H in a magnetic field of 3 and in a tube of radius 3, odd in z: a lower bound from the local energy, built term by term

An electron moves at distance r from a charge 1 fixed at the origin, and at distance ρ from the z axis. A magnetic field of strength 3 is parallel to z. In the symmetric gauge, and with spin left out, it adds 3²/8 times the squared distance from the axis. A hard wall confines it to ρ ≤ 3. E is the lowest level with angular momentum 0 about the z axis that is odd in z. In atomic units
  H = −∇²/2 + V, with V = 9ρ²/8 − 1/r.
A large variational calculation gives E ≈ 1.180000 (computed). The task is to prove a lower bound without a basis set.

The configurations are 0 ≤ ρ ≤ r with ρ ≤ 3. The lowest state is unique and has no nodes beyond those that its symmetry forces, so it is χ times a function of r and ρ, where χ = z. As ∇²χ = 0, ∇²(χf) = χΔf, where Δf = ∇²f + 2∇χ·∇f/χ. Then
  |∇r|² = 1, |∇ρ|² = 1, ∇r·∇ρ = ρ/r, Δr = 4/r, Δρ = 1/ρ.

The local energy of φ = χ exp(−S) is
  W = Hφ/φ = V + ΔS/2 − |∇S|²/2.
For any state ψ of this form, integration by parts gives ⟨ψ|H − W|ψ⟩ = ∫|∇ψ − ψ∇φ/φ|²/2 ≥ 0, so E ≥ inf W (Barta's inequality). Here S must be finite inside the region. It may have cusps, but no kink across a surface, which would add a delta function to W. W is concave in the coefficients of S, so optimizing them is a convex problem with one constraint for each configuration, and only a few constraints are active. Adding a multiple of f to S changes W at the rate Δf/2 − ∇S·∇f. It can raise the best bound by at most its coefficient times the sum of these rates, weighted by the active constraints' Lagrange multipliers. Limits are for ε → 0⁺. Where W diverges, the constraint is that its leading coefficient is not negative, and the rates are those of that coefficient. The rates use the printed coefficients. Multipliers and optimized values are only computed. The multipliers add up to 1, apart from those where W diverges, and negligible ones are left out. “Proved” means that W ≥ the bound, with its denominators cleared, was verified rigorously for all configurations by Bernstein subdivision. Proved bounds are rounded down, and the gaps and their percentages come from the bounds and E as printed.

Start with S = αr + β ln(9 − ρ²), for which
  W = (2α − 1)/r − α²/2 + 9ρ²/8 − 2β/(9 − ρ²) + 2αβρ²/(r(9 − ρ²)) − 2(β² + β)ρ²/(9 − ρ²)².
With β = −0.99 and α = 0.5, E ≥ 0.09 is proved, which leaves a gap of 1.1 to the computed E.
At the optimum, the active constraints are:
  (1) r = 5, ρ = 0 (along the axis): W = −α²/2 + 2α/5 − 2β/9 − 1/5, multiplier 1
  (2) r = 3, ρ = 3 − ε (at the wall, perpendicular to the axis): ε²W → −β²/2 − β/2, multiplier 0.45
  (3) r = ε, ρ = 0 (at the origin, along the axis): εW → 2α − 1, multiplier 0.05
Constraint (1) lies on ρ = 0, where
  W = (2α − 1)/r − α²/2 − 2β/9.

Each new term comes from a scan of simple ones, with constants sized from the variational wave function. Every candidate in turn is added, with all the coefficients roughly optimized, and one is picked by how much of the gap it closes, with a penalty for a long Δf. The other candidates shown are sampled afterwards, favouring those that gain, but leaving out any that beat it or nearly tie. Pairs of the candidates shown are tried too, though some may be skipped. A pair is kept only if it looks clearly better than those tried that include the term picked and have no tiny coefficient. The search also tries dropping a term that it added earlier, or changing any constant in it. These tries are reported only when they are adopted.

Round 1. About 70 candidates are tried for a term γf, including these:
  f = ρ²/(2 + ρ), Δf = 4/(2 + ρ) − 5ρ/(2 + ρ)² + 2ρ²/(2 + ρ)³.
  f = rρ²/(1 + r), Δf = 4r/(1 + r) + 8ρ²/(r(1 + r)) − 10ρ²/(1 + r)² + 2rρ²/(1 + r)³.
  f = ρ³/r, Δf = 9ρ/r − 8ρ³/r³.
  f = ρ⁴/r², Δf = 16ρ²/r² − 18ρ⁴/r⁴.
  f = ρ, Δf = 1/ρ. It makes εW → γ/2 at r = 5 + ε, ρ = ε, so γ ≥ 0.
With all the coefficients optimized again:
  f | rates at (1), (2), (3) | weighted sum | best γ | bound
  ρ²/(2 + ρ) | 1, 0, 0 | 1 | 1.4 | 0.91
  rρ²/(1 + r) | 1.7, 0, 0 | 1.7 | 0.76 | 1.00
  ρ³/r | 0, 0, 0 | 0 | no gain (meaning under about 1% of what is left to gain)
  ρ⁴/r² | 0, 0, 0 | 0 | no gain
  ρ | +∞, 0, +∞ | +∞ | 0.57 | 0.65
Keep rρ²/(1 + r), so that S = αr + β ln(9 − ρ²) + γrρ²/(1 + r).
With γ = 0.756, β = 0 and α = 0.84, E ≥ 0.995 is proved, which leaves a gap of 0.19.
At the optimum, the active constraints are:
  (1) r = 2.2, ρ = 0 (along the axis): W = −α²/2 + 10α/11 − 2β/9 + 11γ/8 − 5/11, multiplier 0.938
  (2) r = 1/ε + 2.86, ρ = 2.86 (far away, along the axis): multiplier 0.06
  (3) r = 1/ε + 2.88, ρ = 2.88 (far away, along the axis): multiplier 0.002
Constraint (2) lies on r = 1/ε + ρ, where
  W → 2γ − α²/2 + 9ρ²/8 − 2β/(9 − ρ²) − 2βρ²/(9 − ρ²)² − (2γρ − 2βρ/(9 − ρ²))²/2.

Round 2. About 70 candidates are tried for a term δf, including these:
  f = ln(2 + ρ²), Δf = 8/(2 + ρ²)².
  f = r²/(1 + r), Δf = 10/(1 + r) − 8r/(1 + r)² + 2r²/(1 + r)³.
  f = ρ⁴/(r³(1 + r)), Δf = 16ρ²/(r³(1 + r)) − 24ρ⁴/(r⁵(1 + r)) − 6ρ⁴/(r⁴(1 + r)²) + 2ρ⁴/(r³(1 + r)³).
  f = ρ. It makes εW → δ/2 at r = 5 + ε, ρ = ε, so δ ≥ 0.
  f = rρ²/(2 + r²), Δf = 4r/(2 + r²) + 8ρ²/(r(2 + r²)) − 22rρ²/(2 + r²)² + 8r³ρ²/(2 + r²)³.
  f = ρ², Δf = 4.
  f = r²/(2 + r), Δf = 10/(2 + r) − 8r/(2 + r)² + 2r²/(2 + r)³.
With all the coefficients optimized again:
  f | rates at (1), (2), (3) | weighted sum | best δ | bound
  ln(2 + ρ²) | 1, −2.4, −2.4 | 0.79 | 0.28 | 1.121
  r²/(1 + r) | 0.093, −0.84, −0.84 | 0.035 | 0.38 | 1.006
  ρ⁴/(r³(1 + r)) | 0, 0, 0 | 0 | no gain
  ρ | +∞, −4.1, −4.2 | +∞ | 0.092 | 1.063
  rρ²/(2 + r²) | 0.64, 0, 0 | 0.60 | 0.31 | 1.078
  ρ² | 2, −23, −23 | 0.45 | 0.35 | 1.109
  r²/(2 + r) | 0.11, −0.84, −0.84 | 0.051 | 0.42 | 1.013
Keep ln(2 + ρ²), so that S = αr + β ln(9 − ρ²) + γrρ²/(1 + r) + δ ln(2 + ρ²).
With δ = 0.3, γ = 0.68, β = −0.12 and α = 0.67, E ≥ 1.119 is proved, which leaves a gap of 0.061.
At the optimum, the active constraints are:
  (1) r = 1.93, ρ = 0.67 (at 20° to the axis): multiplier 0.905
  (2) r = 1/ε + 1.4, ρ = 1.4 (far away, along the axis): multiplier 0.08
  (3) r = 1, ρ = 0 (along the axis): W = −α²/2 + 2α − 2β/9 + γ + δ − 1, multiplier 0.01
  (4) r = 1/ε + 2.8, ρ = 2.8 (far away, along the axis): multiplier 0.005

Round 3. Try other constants in the term rρ²/(1 + r), written as rρ²/(k + r):
  k = 0.2: 1.101
  k = 0.5: 1.140
  k = 3: 1.035
  k = 5: 1.004
Keep k = 0.5, so that S = αr + β ln(9 − ρ²) + γrρ²/(0.5 + r) + δ ln(2 + ρ²).
With δ = 0.12, γ = 0.68, β = 0 and α = 0.67, E ≥ 1.138 is proved, which leaves a gap of 0.042.
At the optimum, the active constraints are:
  (1) r = 1.79, ρ = 0.62 (at 20° to the axis): multiplier 0.899
  (2) r = 1.7, ρ = 1.7 (perpendicular to the axis): multiplier 0.1
  (3) r = 1, ρ = 0 (along the axis): W = −α²/2 + 2α − 2β/9 + 4γ/3 + δ − 1, multiplier 0.001
  (4) r = 3, ρ = 3 − ε (at the wall, perpendicular to the axis): ε²W → −β²/2 − β/2, multiplier 0.021
Constraint (2) lies on r = ρ, where
  W = (2α − 1)/ρ + 9ρ²/8 + 6γρ/(0.5 + ρ) − 5γρ²/(0.5 + ρ)² + γρ³/(0.5 + ρ)³ + 2δ/(2 + ρ²) − 2δρ²/(2 + ρ²)² − 2β/(9 − ρ²) − 2βρ²/(9 − ρ²)² − (α + 3γρ²/(0.5 + ρ) − γρ³/(0.5 + ρ)² + 2δρ/(2 + ρ²) − 2βρ/(9 − ρ²))²/2.

Round 4. About 60 candidates are tried for a term ηf, including these:
  f = ln(20 + r²), Δf = 10/(20 + r²) − 4r²/(20 + r²)².
  f = ln(0.5 + ρ²), Δf = 8/(1 + 2ρ²)².
  f = ρ²/(10 + r), Δf = 4/(10 + r) − 8ρ²/(r(10 + r)²) + 2ρ²/(10 + r)³.
  f = ln(0.2 + ρ), Δf = 5/(ρ(1 + 5ρ)²). It makes εW → 5η/2 at r = 5 + ε, ρ = ε, so η ≥ 0.
  f = ρ²/(2 + r), Δf = 4/(2 + r) − 8ρ²/(r(2 + r)²) + 2ρ²/(2 + r)³.
With all the coefficients optimized again:
  f | rates at (1), (2), (3), (4) | weighted sum | best η | bound
  ln(20 + r²) | 0.058, −0.20, 0.17, 0 | 0.032 | 0.48 | 1.150
  ln(0.5 + ρ²) | −0.071, −2.7, 4, 0 | −0.33 | −0.0098 | 1.142
  ρ²/(10 + r) | 0.0651, −0.616, 0.182, 0 | −0.0029 | −0.47 | 1.141
  ln(0.2 + ρ) | −0.93, −1.4, +∞, 0 | +∞ | no gain
  ρ²/(2 + r) | 0.185, −1.84, 0.667, 0 | −0.017 | −0.071 | 1.141
Keep ln(20 + r²), so that S = αr + β ln(9 − ρ²) + γrρ²/(0.5 + r) + δ ln(2 + ρ²) + η ln(20 + r²).
With η = 0.5, δ = 0.14, γ = 0.66, β = −0.06 and α = 0.61, E ≥ 1.149 is proved, which leaves a gap of 0.031.
At the optimum, the active constraints are:
  (1) r = 2.47, ρ = 0.74 (at 17° to the axis): multiplier 0.7995
  (2) r = 0.8, ρ = 0 (along the axis): multiplier 0.14
  (3) r = 1.8, ρ = 1.8 (perpendicular to the axis): multiplier 0.06
  (4) r = 2.7, ρ = 2.7 (perpendicular to the axis): multiplier 0.0005

Round 5. Try other constants in the term ln(2 + ρ²), written as ln(k + ρ²):
  k = 0.3: 1.1378
  k = 1: 1.1463
  k = 5: 1.1546
  k = 10: 1.1514
Keep k = 5, so that S = αr + β ln(9 − ρ²) + γrρ²/(0.5 + r) + δ ln(5 + ρ²) + η ln(20 + r²).
With η = 0.55, δ = 0.6, γ = 0.59, β = −0.11 and α = 0.594, E ≥ 1.154 is proved, which leaves a gap of 0.026.
At the optimum, the active constraints are:
  (1) r = 2.49, ρ = 0.72 (at 17° to the axis): multiplier 0.6494
  (2) r = 0.76, ρ = 0 (along the axis): multiplier 0.13
  (3) r = 3.19, ρ = 0.65 (at 12° to the axis): multiplier 0.11
  (4) r = 1.5, ρ = 1.5 (perpendicular to the axis): multiplier 0.11
  (5) r = 2.76, ρ = 2.76 (perpendicular to the axis): multiplier 0.0006

Round 6. About 60 candidates are tried for a term ζf, including these:
  f = r²ρ²/(20 + r²), Δf = 4r²/(20 + r²) + 18ρ²/(20 + r²) − 26r²ρ²/(20 + r²)² + 8r⁴ρ²/(20 + r²)³.
  f = ρ⁴/r³, Δf = 16ρ²/r³ − 24ρ⁴/r⁵.
  f = rρ²/(5 + r²), Δf = 4r/(5 + r²) + 8ρ²/(r(5 + r²)) − 22rρ²/(5 + r²)² + 8r³ρ²/(5 + r²)³.
  f = ρ⁴/(1 + r)³, Δf = 16ρ²/(1 + r)³ − 36ρ⁴/(r(1 + r)⁴) + 12ρ⁴/(1 + r)⁵.
With all the coefficients optimized again:
  f | rates at (1), (2), (3), (4), (5) | weighted sum | best ζ | bound
  r²ρ²/(20 + r²) | 0.15, 0.056, 0.27, −0.43, −9.4 | 0.081 | 0.049 | 1.1562
  ρ⁴/r³ | 0.15, 0, 0.069, −5.1, −5.8 | −0.46 | −0.014 | 1.1564
  rρ²/(5 + r²) | 0.085, 0.27, 0.15, −1.2, −4.6 | −0.028 | −0.27 | 1.1612
  ρ⁴/(1 + r)³ | 0.055, 0, 0.031, −1.3, −3.4 | −0.11 | −0.062 | 1.1566
Keep rρ²/(5 + r²), so that S = αr + β ln(9 − ρ²) + γrρ²/(0.5 + r) + δ ln(5 + ρ²) + η ln(20 + r²) + ζrρ²/(5 + r²).
With ζ = −0.27, η = 0.5, δ = 0.5, γ = 0.694, β = −0.06 and α = 0.604, E ≥ 1.1608 is proved, which leaves a gap of 0.019.

In all, S = 0.604r − 0.06 ln(9 − ρ²) + 0.694rρ²/(0.5 + r) + 0.5 ln(5 + ρ²) + 0.5 ln(20 + r²) − 0.27rρ²/(5 + r²)
gives E ≥ 1.1608. The gap is 1.8% of the first one. Optimized, all the terms give 1.1612, and leaving out one that was added earlier would give:
  without rρ²/(0.5 + r): 0.984
  without ln(5 + ρ²): 1.095
  without ln(20 + r²): 1.145